Stark shift of 2,4-dimethylfuran at 60 kV/cm

Treat 2,4-dimethylfuran (SMILES Cc1coc(C)c1) as a rigid rotor with principal axes a, b and c, ignoring nuclear spin. Its calculated dipole (B3LYP/def2-SVPD) is 0.17 D along the a axis and 0.77 D along the b axis. With no angular momentum about the field, a state is a function of the field's direction n = (x, y, z) in the frame (a, b, c). In GHz, with its rounded rotational constants, a coupling of 0.5034 per D·kV/cm and L = −i n×∇ on the unit sphere,

H = 7.11 L_x² + 1.93 L_y² + 1.55 L_z² − 5.1x − 23.3y.

Bound its lowest eigenvalue E, and how well 60 kV/cm orients the dipole. All claims are about this model, not about experiment.

Bounds, including derived ones and any figure marked "at least", are rounded outwards (lower ones down, upper ones up), and the field term's minimum is rounded down. Gaps and percentages come from the printed bounds.

The field term alone gives E ≥ −23.8517. To use the kinetic energy, take Barta's bound E ≥ min Hψ/ψ with ψ = exp(k·n). The linear part of this local energy is (3.48k_x − 5.1)x + (8.66k_y − 23.3)y, when k_z = 0, and the rest is −7.11(n×k)_x² − 1.93(n×k)_y² − 1.55(n×k)_z². Cancelling the linear part, with k ≈ (1.47, 2.69, 0), proves E ≥ −55.7, worse than before. The better choice k = (0.4, 1.1, 0) has

Hψ/ψ ≈ −3.708x − 13.774y − 1.876x² + 1.364xy − 0.248y² − 8.912z².

Add 8.92(x² + y² + z² − 1), which is zero, and complete the squares:

7.045(x + 0.09681y − 0.2632)² + 8.606(y − 0.7794)² + 0.0081z² − 14.636.

Done in exact fractions, this gives E ≥ −14.64.

From above, k = (0.5, 1.6, 0) has |⟨n⟩| = coth 2|k| − 1/(2|k|) = 0.704177, with |k| = 1.67631, and energy (0.704177/1.67631)(1.74·0.5² + 4.33·1.6² − 5.1·0.5 − 23.3·1.6). Hence E ≤ −11.89.

For a convergent ladder, keep the spherical harmonics up to J, and within the rest replace the field term by its minimum, about −23.8517. That lowers H and leaves only shell J + 1 coupled; higher shells lie above 1.55(J + 2)(J + 3) − 23.8517. At J = 0 the coupled levels solve E = −5.1²/[3(−20.37 − E)] − 23.3²/[3(−15.19 − E)], the rest of shell 1 lies at −14.81, and the bound is the least of all these.

J | lower | Ritz (upper) | gap/|E| | time
0 | −24 | 0 | 197% | 5 ms
1 | −17.3 | −10.2 | 58% | 5 ms
2 | −12.62 | −11.97 | 5.3% | 5 ms
3 | −12.194 | −12.167 | 0.22% | 5 ms
4 | −12.18187 | −12.18112 | 0.0062% | 8 ms
5 | −12.181620 | −12.181605 | 0.00012% | 7 ms
6 | −12.181616 | −12.181615 | 8.2×10⁻⁶% | 10 ms

So the exponentials miss E by 20% from below and 2.4% from above, and the ladder passes them at J = 2 and J = 2. Second-order perturbation theory, −(5.1²/3.48 + 23.3²/8.66)/3 = −23.4, is too low by at least 11. Harmonic libration about the field, with quanta 8.599 and 18.11, gives half their sum less 23.8517, or −10.5, too high by at least 1.6. Taken alone, the dipole along a gives [−1.8322, −1.8321] and the dipole along b gives [−11.620, −11.619]; their sum is too low by at least 1.2.

E is concave in the field, and its slope against the relative field is −√(5.1² + 23.3²)⟨cos⟩, for the angle between dipole and field. At 59.4 and 60.6 kV/cm it is at least −12.01152 and −12.35209, against at most −12.18161 midway. So (−12.01152 + 12.18161)/0.01 ≤ √(5.1² + 23.3²)⟨cos⟩ ≤ (−12.18161 + 12.35209)/0.01, and for 2,4-dimethylfuran ⟨cos⟩ lies in [0.7131, 0.7148]. The last Ritz state has ⟨n⟩ = (0.217, 0.683, 0), uncertified, for a dipole along (0.214, 0.977, 0). The next eigenvalue of this H, 3.48 above E without a field, lies in [−4.126747, −4.126743] by the last row's matrices, which is 8.05486 to 8.05488 above it.

Gaps and ratios use the printed bounds unless stated. Intermediate decimals and uncertified values are each rounded from full precision. The comparisons with E use the table's best bounds, which are tighter than the worked exponentials'.